Consistent marginals for the spin-(1, ½) Heisenberg chain with single-ion anisotropy

Each cell n ∈ ℤ has spins aₙ and bₙ of lengths 1 and ½ (ħ = 1), and

H = Σₙ [aₙ·bₙ + bₙ·aₙ₊₁ − 0.25 (aᶻₙ)²].

Bound the ground-state energy per cell, e, by requiring a cluster's density matrix to look translation invariant.

Gaps and percentages come from the printed, rounded numbers, unless stated otherwise.

On the consecutive sites a₁, b₁, a₂, b₂ (written a₁…b₂), sharing each term equally among its copies gives

K = (1/2) (a₁·b₁ + a₂·b₂) + b₁·a₂ − (1/8) [(aᶻ₁)² + (aᶻ₂)²],

whose translates add up to H. The sectors of K begin at −1.721 for total Sᶻ = 0 (10 states), −1.830 for ±1 (8), −1.216 for ±2 (4) and 0.75 for ±3 (1). So e ≥ −1.830 (bounds are verified and rounded outwards). Averaged over translations, the true state has the same reduced density matrix (marginal) on a₁b₁ and a₂b₂, and minimizing ⟨K⟩ under that condition raises the bound to −1.702. To see what matters, each row below requires one more operator to have the same mean on all its copies in the cluster. Each was picked for its gain and simplicity, from up to 13 tried at that step.

operator | copies' means in the previous optimal density matrix | e ≥ | part of the full gain so far | lost if only this row is dropped (from unrounded values)
aₙ·bₙ | −0.47, −0.97 | −1.716 | 89% | 22%
aᶻₙbᶻₙ | −0.347, −0.422 | −1.709 | 95% | 7%
(aᶻₙ)² | 0.888, 0.836 | −1.702 | 100% | 5%

The multipliers of these conditions add terms that cancel between translates. Rounded, they give the certificate

K′ = 0.8 a₁·b₁ + 0.2 a₂·b₂ + b₁·a₂ + 0.1 (aᶻ₁)² − 0.35 (aᶻ₂)² + 0.2 aᶻ₁bᶻ₁ − 0.2 aᶻ₂bᶻ₂.

On |1, ½, 0, −½⟩, |1, ½, −1, ½⟩, |1, −½, 1, −½⟩, |1, −½, 0, ½⟩, |0, ½, 1, −½⟩, |0, ½, 0, ½⟩, |0, −½, 1, ½⟩, |−1, ½, 1, ½⟩ the matrix is [[0.6, 0.1√2, 0.5√2, 0, 0, 0, 0, 0], [0.1√2, −0.25, 0, 0.5√2, 0, 0, 0, 0], [0.5√2, 0, −1.25, 0.1√2, 0.4√2, 0, 0, 0], [0, 0.5√2, 0.1√2, −0.4, 0, 0.4√2, 0, 0], [0, 0, 0.4√2, 0, 0.15, 0.1√2, 0, 0], [0, 0, 0, 0.4√2, 0.1√2, 0, 0.5√2, 0], [0, 0, 0, 0, 0, 0.5√2, −0.85, 0.4√2], [0, 0, 0, 0, 0, 0, 0.4√2, −0.25]]. The sectors of K′ begin at −1.671 for total Sᶻ = 0, −1.703 for ±1, −1.651 for ±2 and 0.75 for ±3. So e ≥ −1.703. The last row's −1.702 uses the multipliers before rounding, in a separate certificate.

On a₁…a₃, equal shares give −1.6987, and equal marginals on a₁b₁a₂ and a₂b₂a₃ give −1.6753.

operator | copies' means in the previous optimal density matrix | e ≥ | part of the full gain so far | lost if only this row is dropped (from unrounded values)
(aᶻₙ)² | 0.901, 0.862, 0.901 | −1.6959 | 12% | 24%
aₙ·bₙ | −0.80, −0.67 | −1.6806 | 77% | under 0.1%
{aₙ·aₙ₊₁, aₙ₊₁·bₙ} (anticommutator) | −1.345, −1.421 | −1.6784 | 87% | 0.4%
(aᶻₙ)²bᶻₙaᶻₙ₊₁ | −0.353, −0.341 | −1.6772 | 92% | 4%
aᶻₙbᶻₙ(aᶻₙ₊₁)² | −0.338, −0.346 | −1.6766 | 94% | 4%
aᶻₙbᶻₙ | −0.340, −0.338 | −1.6766 | 94% | 2%
aˣₙbˣₙ(aᶻₙ₊₁)² + aʸₙbʸₙ(aᶻₙ₊₁)² | −0.340, −0.336 | −1.6761 | 97% | 2%

Rounded, the multipliers of these conditions give

K″ = 0.5 a₁·b₁ + 0.5 a₂·b₂ + 0.5 b₁·a₂ + 0.5 b₂·a₃ − 0.35 (aᶻ₂)² + 0.1 (aᶻ₃)² − 0.2 (aᶻ₁)²bᶻ₁aᶻ₂ + 0.2 (aᶻ₂)²bᶻ₂aᶻ₃ + 0.3 aᶻ₁bᶻ₁(aᶻ₂)² − 0.3 aᶻ₂bᶻ₂(aᶻ₃)² − 0.3 aᶻ₁bᶻ₁ + 0.3 aᶻ₂bᶻ₂ − 0.2 [aˣ₁bˣ₁(aᶻ₂)² + aʸ₁bʸ₁(aᶻ₂)²] + 0.2 [aˣ₂bˣ₂(aᶻ₃)² + aʸ₂bʸ₂(aᶻ₃)²].

The multiplier of {aₙ·aₙ₊₁, aₙ₊₁·bₙ} rounds to zero. The lowest sectors of K″ begin at −1.673 for total Sᶻ = 0, −1.666 for ±1 and −1.67731 for ±2. So e ≥ −1.6774. The last row's −1.6761 uses the multipliers before rounding, and the full −1.6753 uses all the conditions, in separate certificates.

Matrix-product states of bond dimension χ give e ≤ −1.6607 (χ = 2), −1.6650 (χ = 4) and −1.6651 (χ = 8 to 32). The best product state found has −1.2500, so the correlation energy is about 0.4151. The table's three lower bounds impose no condition, equal means for the terms of H, and equal marginals. The gap from the third to −1.6651 is given relative to the correlation energy.

best cluster tried of each length | states | no condition | terms of H | marginals | gap | time
a₁b₁a₂ | 18 | −1.726 | −1.726 | −1.726 | 15% | 0.03 s
a₁…b₂ | 36 | −1.830 | −1.711 | −1.702 | 8.9% | 0.04 s
a₁…a₃ | 108 | −1.6987 | −1.6802 | −1.6753 | 2.5% | 0.09 s
a₁…b₃ | 216 | −1.764 | −1.679 | −1.6708 | 1.4% | 0.1 s
a₁…a₄ | 648 | −1.689 | −1.6705 | −1.6663 | 0.29% | 1 s

Hence −1.6663 ≤ e ≤ −1.6651. The lower bound comes from the marginals on a₁…a₄, by a separate certificate that is not printed. On a₁…a₄, operators outside H close 78% of the gap left at −1.6705.

uncertified mean | optimum on 4 spins | on 7 | trial state
aₙ·bₙ | −0.744 | −0.726 | −0.726
bₙ·aₙ₊₁ | −0.751 | −0.726 | −0.726
(aᶻₙ)² | 0.827 | 0.854 | 0.856
aᶻₙbᶻₙ | −0.328 | −0.346 | −0.348

The optimum has entropy 1.13 bits on a₁…b₂ but 1.69 on a₁b₁, a drop that no translation-invariant state can have. On a₁…a₄ the drop is 0.21 bits.

With coefficient g on O = (aᶻₙ)², equal marginals within a₁…b₃ and freshly optimized trial states with χ ≤ 16 give:

g | e ≥ | e ≤ | product state | gap | ⟨O⟩ at the optimum | in the trial state
−0.125 | −1.5657 | −1.5588 | −1.1250 | 1.6% | 0.833 | 0.845
−0.25 | −1.6708 | −1.6651 | −1.2500 | 1.4% | 0.847 | 0.856
−0.375 | −1.7775 | −1.7728 | −1.3750 | 1.2% | 0.860 | 0.867
−0.5 | −1.8856 | −1.8818 | −1.5000 | 1.0% | 0.871 | 0.876
−0.75 | −2.1057 | −2.1030 | −1.7500 | 0.76% | 0.889 | 0.893